When do the charges 4 and −5 bind the state (1,0,0)?

An electron in ℝ³ has H = −½Δ − 4/r_A + 5/r_B in atomic units, with A and B fixed R apart. In ξ = (r_A+r_B)/R and η = (r_B−r_A)/R, that state has axial angular momentum m = 0, one node in ξ and no node in η. We enclose the critical distance R* beyond which its energy E is negative.

Bounds are rounded outwards (lower ones down, upper ones up). Gaps and percentages come from the printed bounds, and the last table's shares are rounded down.

Far apart it is A's n = 2 parabolic state with n₁ = 1 and n₂ = 0, and E ≈ −2 + 5/R − 15/(4R²), whose first two terms cancel at R = 2.5. By scaling, a level once bound stays so as R grows. At zero energy, 2r_Ar_B·H splits into X = −∂(ξ²−1)∂ + Rξ and Y = −∂(1−η²)∂ − 9Rη. The state is bound exactly when X's second eigenvalue α and Y's lowest β have α + β < 0.
Put κ² = 2R and x = κ(ξ−1). Expand in Laguerre functions, f = e^(−x/2) Σ cₖLₖ(x). X is the diagonal κ(2k+1) + κ²/2 + ¼, plus D†D with D = x d/dx + ½. D†D is a sum of squares, Σ ¼[k·cₖ₋₁ − (k+1)cₖ₊₁]². On series Σ (2l+1)uₗPₗ(η) of Legendre polynomials, Y has the form Σ [(2l+1)(l²+l−9R)uₗ² + 9R(l+1)(uₗ−uₗ₊₁)²]. Dropping squares lowers every eigenvalue, setting coefficients to zero raises it, and the negative pivots of Gaussian elimination count a form's negative eigenvalues. Forms are shown rounded, but their pivots come from the exact ones.

Take κ = 1.6, so R = 1.28, and drop the squares that reach k ≥ 6 or l ≥ 5. X − 7.3 leaves a tail ≥ 15.0 and
−4.17c₀² − 0.97c₁² + 2.23c₂² + 5.43c₃² + 8.63c₄² + 11.83c₅² + 0.25c₁² + 0.25(c₀ − 2c₂)² + 0.25(2c₁ − 3c₃)² + 0.25(3c₂ − 4c₄)² + 0.25(4c₃ − 5c₅)²,
with the pivots −3.92 (c₀), 0.280 (c₁), 5.54 (c₂), 3.64 (c₃), 11.0 (c₄), 11.2 (c₅), so α ≥ 7.3. Y + 7.3 leaves a tail ≥ 25.7 and this matrix:
l | diagonal | to l+1 | pivot
0 | 7.3 | −11.52 | 7.30
1 | 27.9 | −23.04 | 9.72
2 | 66.5 | −34.56 | 11.9
3 | 135.1 | −46.08 | 34.6
4 | 188.1 | – | 127
With no negative pivot, β ≥ −7.3, so R* ≥ 1.28.

Take κ = 1.65, so R = 1.36125, and zero the coefficients with k ≥ 6 or l ≥ 5. X − 7.7 leaves the form
−4.439c₀² − 1.139c₁² + 2.161c₂² + 5.461c₃² + 8.761c₄² + 12.06c₅² + 0.25c₁² + 0.25(c₀ − 2c₂)² + 0.25(2c₁ − 3c₃)² + 0.25(3c₂ − 4c₄)² + 0.25(4c₃ − 5c₅)² + 0.25(5c₄)² + 0.25(6c₅)²,
with the pivots −4.19 (c₀), 0.111 (c₁), 5.47 (c₂), −8.51 (c₃), 17.4 (c₄), 30.2 (c₅), so α < 7.7. Y + 7.7 leaves this matrix:
l | diagonal | to l+1 | pivot
0 | 7.7 | −12.25 | 7.70
1 | 29.1 | −24.50 | 9.61
2 | 68.5 | −36.75 | 6.01
3 | 137.9 | −49.01 | −86.9
4 | 249.3 | – | 277
With one negative pivot, β < −7.7, so R* < 1.36125.

With R tuned, longer cuts close in on R*:
Laguerre terms | Legendre terms | R* ≥ | R* < | gap/R* | time
3 | 2 | 0.67 | 2.03 | 104% | 10 ms
4 | 3 | 1.10 | 1.38 | 21% | 10 ms
4 | 4 | 1.267 | 1.320 | 4.0% | 20 ms
6 | 5 | 1.3083 | 1.3119 | 0.27% | 20 ms
9 | 6 | 1.31104 | 1.31133 | 0.022% | 30 ms
13 | 6 | 1.311230 | 1.311269 | 0.0030% | 40 ms
13 | 7 | 1.3112600 | 1.3112656 | 0.00043% | 50 ms
19 | 7 | 1.31126368 | 1.31126419 | 3.9×10⁻⁵% | 50 ms
The estimate 2.5 was 91% too large.

Past 1.31, separation at E < 0 encloses the energy:
R | E | share of −2, at least | large-R series
1.4 | [−0.0425, −0.0424] | 2.1% | −0.342
1.7 | [−0.194, −0.193] | 9.6% | −0.356
2.1 | [−0.385, −0.384] | 19% | −0.469
2.6 | [−0.587, −0.586] | 29% | −0.632
3.9 | [−0.950, −0.949] | 47% | −0.964
6.6 | [−1.33, −1.32] | 66% | −1.33